Bosons with attraction between neighbours on the two-sublattice square lattice at filling 1

Each site of the infinite two-sublattice square lattice (A and B sites alternate as on a chessboard) holds any number of bosons, n = b†b. An A site (1/2 of all) has 4 neighbours, and a B site has 4 neighbours.
H = −Σ_⟨ij⟩ K_ij − (3/2) Σ_⟨ij⟩ n_i n_j + Σ u_i, with K_ij = b_i†b_j + h.c. and u = 10n(n − 1), to which B sites add 20n.
Bound e, the lowest energy per site at mean density ⟨n⟩ = 1.

Bounds and percentage ranges are rounded outwards (lower ends down, upper ends up). Gaps and other percentages come from the printed numbers.

Anderson's bound writes H as a sum of overlapping cluster Hamiltonians h, each at least its lowest level. A chemical potential handles the density: replacing u by v = u − 11n shifts e by −11. Each h conserves N = Σ n, so small N can be diagonalized (levels at or near the minimum are rounded down, to certified floors). For the tail of large N, h is bounded by a sum of one-site floors, since ±K_ij ≤ n_i + n_j, and 2n_i n_j ≤ n_i² + n_j².
A bond, from A to B, has h = −K₁₂ − (3/2)n₁n₂ + ¼v₁ + ¼v₂. On |0, 2⟩, |1, 1⟩, |2, 0⟩ it is [19/2, −√2, 0; −√2, −2, −√2; 0, −√2, −1/2]. For N = 0…3 the lowest levels are 0, −2.943, −2.9701, −2.262. For whole n the floor is 1.75n² − 6.25n ≥ 3n − 12 on A and 1.75n² − 1.25n ≥ 3n − 2.5 on B, so h ≥ 3N − 14.5, which is at least −2.5 from N = 4 on. So e ≥ 11 + 2 × (−2.9701) ≥ 5.059.

For the star of bonds around an A site, let h be u − 12.96n at the centre, plus the mean of u − 12.96n − 4K − 6n n_centre over its 4 neighbours. For N = 0…9 the lowest levels are 0, −13.227, −14.106, −14.739, −15.1079, −15.106, −14.325, −11.841, −8.629, −4.787. For whole n the floor is 7n² − 26.96n ≥ 4n − 33.92 on the centre and 1.75n² − 1.74n ≥ 4n − 4.48 on each of 4 tips, so h ≥ 4N − 51.84, which is at least −11.84 from N = 10 on. The stars add up to H with u replaced by u − 12.96n, so e ≥ 12.96 + 1/2 × (−15.1079) ≥ 5.406.

Trial states bound e from above. The best Gutzwiller product of one-site states that was found has probabilities P(0), P(1), … ≈ 0.011, 0.658, 0.323, 0.008, <0.001, … with |⟨b⟩| = 0.83 on A, and 0.356, 0.616, 0.028, <0.001, … with |⟨b⟩| = 0.66 on B. From its unrounded amplitudes, on-site energy 10.4814, neighbours' interaction −2.6782 and hopping −2.1781 give e ≤ 5.626. Products of clusters of 2 sites, holding 1/4 of the bonds, give 5.612. Those of 4 sites, holding 1/2 of the bonds, give 5.596.

In the table, a cluster's bonds first have equal weights within a class, each with its share of its ends. Then each u, n, K_ij and n_i n_j gets its own weight. The chemical potential is optimized for every entry. Sectors up to the listed N are certified one by one, on symmetric states, which hold the lowest level by Perron–Frobenius. A double star is a bond and every bond that touches it. 'With all neighbours' adds every adjacent site, and all bonds among them. An asterisk means that the tail's floor is reached, so a higher N could do better. Gaps from the reweighted bounds to 5.596 are relative to T = 2.21, the size of the hopping energy in the cluster product.
clusters | sites | N ≤ | states in the largest sector | e ≥ (equal) | e ≥ (reweighted) | gap | seconds
bonds | 2 | 24 | 25 | 5.059 | 5.059 | 24% | 0.1
4-rings | 4 | 8 | 55 | 5.322 | 5.322 | 12% | 0.09
stars | 5, 5 | 16 | 359 | 5.393 | 5.406 | 8.6% | 3
two 4-rings on one bond | 6 | 15 | 7872 | 5.402 | 5.413 | 8.3% | 5
double stars | 8 | 19 | 40898 | 5.441 | 5.456 | 6.3% | 32
bonds with all neighbours | 8 | 15 | 87780 | 5.054* | 5.373* | 10% | 77

Once averaged over the lattice's symmetries, a state has the same ⟨n⟩, ⟨u⟩ and ⟨K⟩ throughout each class, and reweighting exploits that. The optimum of the equally weighted double stars has these uncertified averages:
part | averages | its best share of the class's u or K
α: 1 B site of degree 4 | ⟨n⟩ = 0.68, ⟨u⟩ = 14.17 | 0.59
β: 1 A site of degree 4 | ⟨n⟩ = 1.32, ⟨u⟩ = 6.68 | 0.79
γ: 3 B sites of degree 1 | ⟨n⟩ = 0.72, ⟨u⟩ = 14.75 | 0.41
δ: 3 A sites of degree 1 | ⟨n⟩ = 1.28, ⟨u⟩ = 5.99 | 0.21
1 bond α–β | ⟨K⟩ = 1.10 | 0.32
3 bonds β–γ | ⟨K⟩ = 1.22 | 0.43
3 bonds α–δ | ⟨K⟩ = 1.19 | 0.25
After reweighting, ⟨u⟩ = 14.35 on B sites, ⟨u⟩ = 6.47 on A sites and ⟨K⟩ = 1.18 on bonds. Leaving the weights of n, of u or of the bonds unoptimized gives 5.451, 5.448 or 5.443. With all weights free, also making equivalent sites agree on every P(n) up to n = 4 adds nothing visible. At the reweighted optimum (5.456) the 8-site cluster has N = 8. Thus 5.456 ≤ e ≤ 5.596, and the Gutzwiller bound is too high by 1.3% to 7.7% of T.

With the hopping scaled by s, using reweighted two 4-rings on one bond:
s | e ≥ | Gutzwiller e ≤ | its largest |⟨b⟩|
1/4 | 6.844 | 6.870 | 0.56
1/2 | 6.476 | 6.560 | 0.69
3/4 | 5.985 | 6.135 | 0.77
5/4 | 4.782 | 5.052 | 0.87
3/2 | 4.106 | 4.427 | 0.91
2 | 2.654 | 3.061 | 0.96
As e is concave in s, the true hopping energy at s = 1 is at least (2.654 − 5.596)/1 = −2.942 and at most (5.596 − 6.476)/0.5 = −1.76.